Three strictly correlated electrons in a dot of 16 squares

In the continuous plane, the density ρ is constant on unit squares, listed with their lowest corners: A (0,0) 0.45, B (1,0) 0.3, C (2,0) 0.15, D (3,0) 0.1, E (4,0) 0.05, F (1,1) 0.3, G (2,1) 0.15, H (3,1) 0.1, J (4,1) 0.05, K (1,2) 0.35, L (2,2) 0.2, M (3,2) 0.1, P (4,2) 0.05, Q (1,3) 0.35, R (2,3) 0.2, Y (3,3) 0.1. Pairs at distance d repel with w = 1/d. V is the least mean repulsion of any plan, a joint distribution of the 3 positions with density ρ.

Bounds on V are rounded outwards (lower ones down, upper ones up). Gaps come from the printed numbers.

With ∫rρ = (6, 5.45) and ∫r²ρ = 29.80, the mean d² of a pair is at most (29.80 − 65.7/3) = 7.90, which would need a fixed centre of mass. As w is falling and convex in d², V ≥ 1.067.

A plan on cell centres becomes a continuous one, with the same distances, when all particles slide together across their cells. This one gives V ≤ 1.269:
probability | cells | d² | repulsion, rounded
0.1 | ACL | 4, 8, 4 | 0.500 + 0.354 + 0.500 = 1.354
0.05 | AFR | 2, 13, 5 | 0.707 + 0.277 + 0.447 = 1.431
0.15 | AGQ | 5, 10, 5 | 0.447 + 0.316 + 0.447 = 1.210
0.1 | AHK | 10, 5, 5 | 0.316 + 0.447 + 0.447 = 1.210
0.05 | AKM | 5, 13, 4 | 0.447 + 0.277 + 0.500 = 1.224
0.05 | BKM | 4, 8, 4 | 0.500 + 0.354 + 0.500 = 1.354
0.05 | BKP | 4, 13, 9 | 0.500 + 0.277 + 0.333 = 1.110
0.1 | BKY | 4, 13, 5 | 0.500 + 0.277 + 0.447 = 1.224
0.1 | BLQ | 5, 9, 2 | 0.447 + 0.333 + 0.707 = 1.487
0.05 | CFR | 2, 9, 5 | 0.707 + 0.333 + 0.447 = 1.487
0.1 | DFR | 5, 10, 5 | 0.447 + 0.316 + 0.447 = 1.210
0.05 | EFQ | 10, 18, 4 | 0.316 + 0.236 + 0.500 = 1.052
0.05 | FJQ | 9, 4, 13 | 0.333 + 0.500 + 0.277 = 1.110

For a lower bound, take any plan and round each coordinate up or down at random, independently and without bias, to a mesh of spacing h. That adds a variance of h²/6 on average, so if w″ ≤ κ the repulsion rises by at most κh²/6 for each pair and axis, or κh² in all. Lowering 1/d to (3c² − d²)/(2c³) for d < c makes κ = 2/c³. Whatever the plan, each cell's weight goes equally to its corners, giving node occupations m. So for any potential u on the nodes, the rounded plan costs at least the mesh bound, Σmu + min(repulsion − Σu), minimized over all their configurations. For h = 1 and c = 2.6, with an optimal u rounded:
y = 0, x = 0, 1, 2, 3, 4, 5: m = 0.1125, 0.1875, 0.1125, 0.0625, 0.0375, 0.0125; u = 0.152, 0.272, 0.313, 0.249, 0.127, 0
y = 1, x = 0, 1, 2, 3, 4, 5: m = 0.1125, 0.2625, 0.225, 0.125, 0.075, 0.025; u = 0.267, 0.436, 0.486, 0.389, 0.22, 0.06
y = 2, x = 1, 2, 3, 4, 5: m = 0.1625, 0.25, 0.1375, 0.075, 0.025; u = 0.475, 0.56, 0.453, 0.258, 0.085
y = 3, x = 1, 2, 3, 4, 5: m = 0.175, 0.275, 0.15, 0.0625, 0.0125; u = 0.385, 0.453, 0.385, 0.216, 0.052
y = 4, x = 1, 2, 3, 4: m = 0.0875, 0.1375, 0.075, 0.025; u = 0.22, 0.258, 0.207, 0.101
Rounded down, Σmu is 1.0816 and the minimum is 0.0115, with particles at (1, 0), (3, 2) and (1, 3).

Finer meshes, with upper bounds from sliding plans across cells of side h (the best of which stands for V in gap/V), give
h | nodes | c | mesh bound | κh², rounded up | V ≥ | V ≤ | gap/V | time
1 | 26 | 2.6 | 1.093 | 0.114 | 0.979 | 1.269 | 24% | 0.02 s
1/2 | 83 | 2.3 | 1.148 | 0.042 | 1.106 | 1.207 | 8.5% | 0.08 s
1/3 | 172 | 2.2 | 1.163 | 0.021 | 1.142 | 1.197 | 4.6% | 0.5 s
1/4 | 293 | 2.1 | 1.173 | 0.014 | 1.159 | 1.194 | 2.9% | 2 s

Averages over the finest plan (uncertified):
one electron in | the others' centre | nearest neighbour
A, around (0.5, 0.5) | (2.4, 2.3) | 2.3
B, around (1.5, 0.5) | (2.3, 2.7) | 2.2
C, around (2.5, 0.5) | (1.7, 2.4) | 2.1
D, around (3.5, 0.5) | (1.6, 2.2) | 2.4
E, around (4.5, 0.5) | (1.6, 2.0) | 3.0
F, around (1.5, 1.5) | (2.5, 2.0) | 2.1
G, around (2.5, 1.5) | (1.1, 2.0) | 2.2
H, around (3.5, 1.5) | (1.3, 1.9) | 2.4
J, around (4.5, 1.5) | (1.5, 1.9) | 2.9
K, around (1.5, 2.5) | (2.5, 1.5) | 2.1
L, around (2.5, 2.5) | (1.7, 1.3) | 2.1
M, around (3.5, 2.5) | (1.4, 1.7) | 2.3
P, around (4.5, 2.5) | (1.6, 1.8) | 3.0
Q, around (1.5, 3.5) | (2.1, 1.2) | 2.2
R, around (2.5, 3.5) | (1.5, 1.0) | 2.2
Y, around (3.5, 3.5) | (1.5, 1.2) | 2.4